Two fermions and an impurity in a one-dimensional trap

Two identical fermions A of mass 1 and an atom B of mass 1 move on a continuous line, each in a harmonic trap with ħ = ω = 1. Pairs repel by gδ(x − x′), with g(AB) = 3. E is the third level of even parity of the internal motion, without the centre of mass's ½.

Bounds are rounded outwards (lower ones down, upper ones up); a tiny safety margin can shift even round values. Gaps come from the printed numbers.

In mass-scaled coordinates this is a plane oscillator, where a pair of reduced mass μ makes a δ line of strength γ = g√μ: 3√(1/2) = 2.1213 for AB. Each ordering fills a wedge of angle φ, with cos²φ = (1/2) × (1/2)/1² = 1/4 (60.00°) for AAB and cos²φ = (1/2) × (1/2)/1² = 1/4 (60.00°) for ABA. Free levels are 3, 5, 5, 7, 7, 7, 9, 9, …, and hard cores on all three pairs give 1 + 360°/60.00° in AAB, so 5 ≤ E ≤ 7.

In the free states with (3, 1) and (1, 3) quanta along and across AA, √π V = 2 × 2.1213 × [[0.3457, 0.0527], [0.0527, 0.5801]] ≈ [[1.467, 0.224], [0.224, 2.461]], with eigenvalues 1.419 and 2.509, so first order estimates 5 + 2.509/√π = 6.416.

Weinstein weakens each line by letting it act on only n Hermite modes. With G their free resolvent, each negative eigenvalue of 1/γ + G(ε) is a level lifted above ε. Take ε = 5.28 and the mode exp(−x²/2), which leaves 4.78 for the motion across. On one line G = Γ(−2.14)/2Γ(−1.64) = −0.6855. Between lines √π G = Σⱼ C(2j, j) 4⁻ʲ cos²ʲφ/(2j + 1 − ε):
AB and the other AB: −1/4.28 − (1/8)/2.28 − (3/128)/0.28 + (5/1024)/1.72 + 0.00107/3.72 + …, so the whole series gives G = −0.2082.
On the normalized difference of the AB modes, 1/γ + G = 0.4714 − 0.6855 + 0.2082 ≈ −0.0059. Of three free levels under 5.28, two can stay, so E ≥ 5.28. At 5.33, 0.108 lifts zero of three, too few.

Rayleigh–Ritz with polynomials in each wedge's polar coordinates gives upper bounds. Gaps are relative to the shift from 5, about 0.866.
n | trial functions | lower | upper | gap | time
1 | hard cores | 5.28 | 7.00 | 199% | 40 ms
2 | hard cores | 5.66 | 7.00 | 155% | 40 ms
4 | 36 | 5.8660 | 5.8692 | 0.37% | 50 ms
8 | 78 | 5.86604655 | 5.86604736 | 9.4×10⁻⁵% | 70 ms
So 5.86604655 ≤ E ≤ 5.86604736.

The same methods enclose the other low levels of this symmetry.
level | free | bounds (lower at n = 8) | all cores hard
lowest | 3 | [3.638770, 3.638771] | 1 + 180°/60.00° ≈ 4.000 in AAB
second | 5 | [5.571471, 5.571472] | 3 + 180°/60.00° ≈ 6.000 in AAB
fourth | 7 | [7.000000, 7.000001] | 1 + 360°/60.00° ≈ 7.000 in ABA
fifth | 7 | [7.522194, 7.522195] | 5 + 180°/60.00° ≈ 8.000 in AAB
sixth | 7 | [7.833399, 7.833402] | 3 + 360°/60.00° ≈ 9.000 in AAB

Scaling all couplings:
g(AB) | lower at n = 16 | upper
0.3 | 5.1322235 | 5.1322236
1.5 | 5.5283935 | 5.5283936
6 | 6.2638851 | 6.2638853
30 | 6.8265920 | 6.8265921